Coupled CH₃ and SnD₃ tops in ethylstannane

In ethylstannane (SMILES C[CH2][SnH3]), top 1 is a CH₃ on C and top 2 a SnD₃ on C. Let φᵢ be top i's angle from the potential's minimum, right-handed about the bond that points out to it. With pᵢ = −i∂/∂φᵢ, yᵢ = 1 − cos 3φᵢ and sᵢ = sin 3φᵢ, the model on the torus is, in cm⁻¹,

H = 5.82p₁² + 1.99p₂² − 1.27p₁p₂ + 532y₁ + 133y₂ − 2y₁y₂ + 4s₁s₂.

The potential was fitted to MP2/def2-TZVP energies of relaxed structures (rms error 3 cm⁻¹), and the kinetic terms come from the moments of inertia; the rounded numbers define H. Each pᵢ is conserved modulo 3. Let E(σ₁,σ₂) be the lowest level with pᵢ ≡ σᵢ, and bound E(0,0), E(1,0), E(0,1), E(1,1) and E(1,−1) well enough to order them. All claims are about this model, not about experiment.

Bounds, including derived ones and the separated tops' levels, are rounded outwards (lower ones down, upper ones up), unless marked ≈. The percentage comes from the printed numbers.

First separate the tops, using −1.27p₁p₂ ≥ −0.635(p₁² + p₂²), −2y₁y₂ ≥ −(y₁² + y₂²) and 4s₁s₂ ≥ −2(s₁² + s₂²), with y² = 2y − s². Then H ≥ h₁ + h₂, with h₁ = 5.185p₁² + 530y₁ − s₁² and h₂ = 1.355p₂² + 131y₂ − s₂². Plane waves with a bounded tail give their two lowest levels from below: h₁ has 108.024 and 317.753 for σ = 0, and 108.024 and 317.752 for σ = ±1; h₂ has 27.294 and 80.276 for σ = 0, and 27.294 and 80.276 for σ = ±1. The sum of the two tops' lowest levels bounds a sector's lowest level. The smaller sum with one top excited, β, bounds its next level.

In every sector the separable bound is 135.318, and β = 188.3.

Against the upper bound E(0,0) ≤ 147.485049 found below, this is 12.2 too low (8.3% of E(0,0), in 400 ms), whereas the product state closest to the last Ritz vector below gives E(0,0) ≤ 148.00, 0.51 higher. Switching on one coupling at a time (uncertified), −1.27p₁p₂ moves the level by −0.44 and leaves a slack of 11; −2y₁y₂ moves the level by −0.029 and leaves a slack of 0.055; 4s₁s₂ moves the level by −0.0022 and leaves a slack of 0.80.

In waves with pᵢ = σᵢ + 3kᵢ, the diagonal is the kinetic energy plus 663, and the elements for a step in (p₁, p₂) are −265 for ±(3, 0), −65.5 for ±(0, 3), −1.5 for ±(3, 3) and 0.5 for ±(3, −3). Keep |kᵢ| ≤ M. The Ritz vector's mean and variance, evaluated exactly, go into Temple's inequality with β. In the table it first beats the separable bound at M = 4, where it is 147.5110 − 40.064/(188.3 − 147.5110) ≈ 146.529 for E(0,0). Differences between sectors are taken before the levels' bounds are rounded.

M | E(0,0) | E(1,0) − E(0,0) | E(0,1) − E(0,0) | E(1,1) − E(1,−1) | time
1 | no bound | no bound | no bound | no bound | 9 ms
2 | [−67, 158] | [−258, 227] | [−229, 225] | [−264, 268] | 10 ms
3 | [129, 149] | [−25, 20] | [−20, 20] | [−26, 26] | 30 ms
4 | [146.52, 147.52] | [−1.6, 1.1] | [−1.0, 1.0] | [−1.6, 1.6] | 50 ms
5 | [147.460, 147.486] | [−0.049, 0.026] | [−0.026, 0.026] | [−0.050, 0.050] | 80 ms
6 | [147.48469, 147.48506] | [−0.0008, 0.0004] | [−0.00027, 0.00046] | [−0.0009, 0.0009] | 100 ms
7 | [147.485045, 147.485049] | [2.1×10⁻⁵, 3.3×10⁻⁵] | [9.17×10⁻⁵, 9.77×10⁻⁵] | [−8×10⁻⁶, 8×10⁻⁶] | 200 ms
8 | [147.485048, 147.485049] | [2.9101×10⁻⁵, 2.9164×10⁻⁵] | [9.4670×10⁻⁵, 9.4702×10⁻⁵] | [−4.8×10⁻⁸, 4.7×10⁻⁸] | 200 ms
9 | [147.485048, 147.485049] | [2.9148×10⁻⁵, 2.9149×10⁻⁵] | [9.4685×10⁻⁵, 9.4687×10⁻⁵] | [−5.9×10⁻¹⁰, −2.2×10⁻¹⁰] | 300 ms
10 | [147.485048, 147.485049] | [2.9148×10⁻⁵, 2.9149×10⁻⁵] | [9.4686×10⁻⁵, 9.4687×10⁻⁵] | [−4.0637×10⁻¹⁰, −4.0544×10⁻¹⁰] | 400 ms
11 | [147.485048, 147.485049] | [2.9148×10⁻⁵, 2.9149×10⁻⁵] | [9.4686×10⁻⁵, 9.4687×10⁻⁵] | [−4.0591×10⁻¹⁰, −4.0590×10⁻¹⁰] | 400 ms

The sign of E(1,0) − E(0,0) is fixed at M = 7, the sign of E(0,1) − E(0,0) is fixed at M = 7 and the sign of E(1,1) − E(1,−1) is fixed at M = 9. The last row's bounds also put E(0,1) − E(1,0) in [6.5537×10⁻⁵, 6.5538×10⁻⁵] and E(1,1) − E(0,1) in [2.9147×10⁻⁵, 2.9148×10⁻⁵], so the order in ethylstannane is E(0,0) < E(1,0) < E(0,1) < E(1,1) < E(1,−1). The splitting E(1,0) − E(0,0) is 873.83 to 873.87 kHz. For independent tops the splittings would add; here the mean of E(1,±1) departs from that by an amount in [−4.27×10⁻¹⁰, −4.26×10⁻¹⁰]. Alone, and uncertified, −1.27p₁p₂ would make E(1,1) − E(1,−1) equal to −3.9×10⁻¹⁰, and 4s₁s₂ to −1.7×10⁻¹⁶.

Gaps and ratios use the printed bounds unless stated. Intermediate decimals and uncertified values are each rounded from full precision. The conclusions use the row M = 11.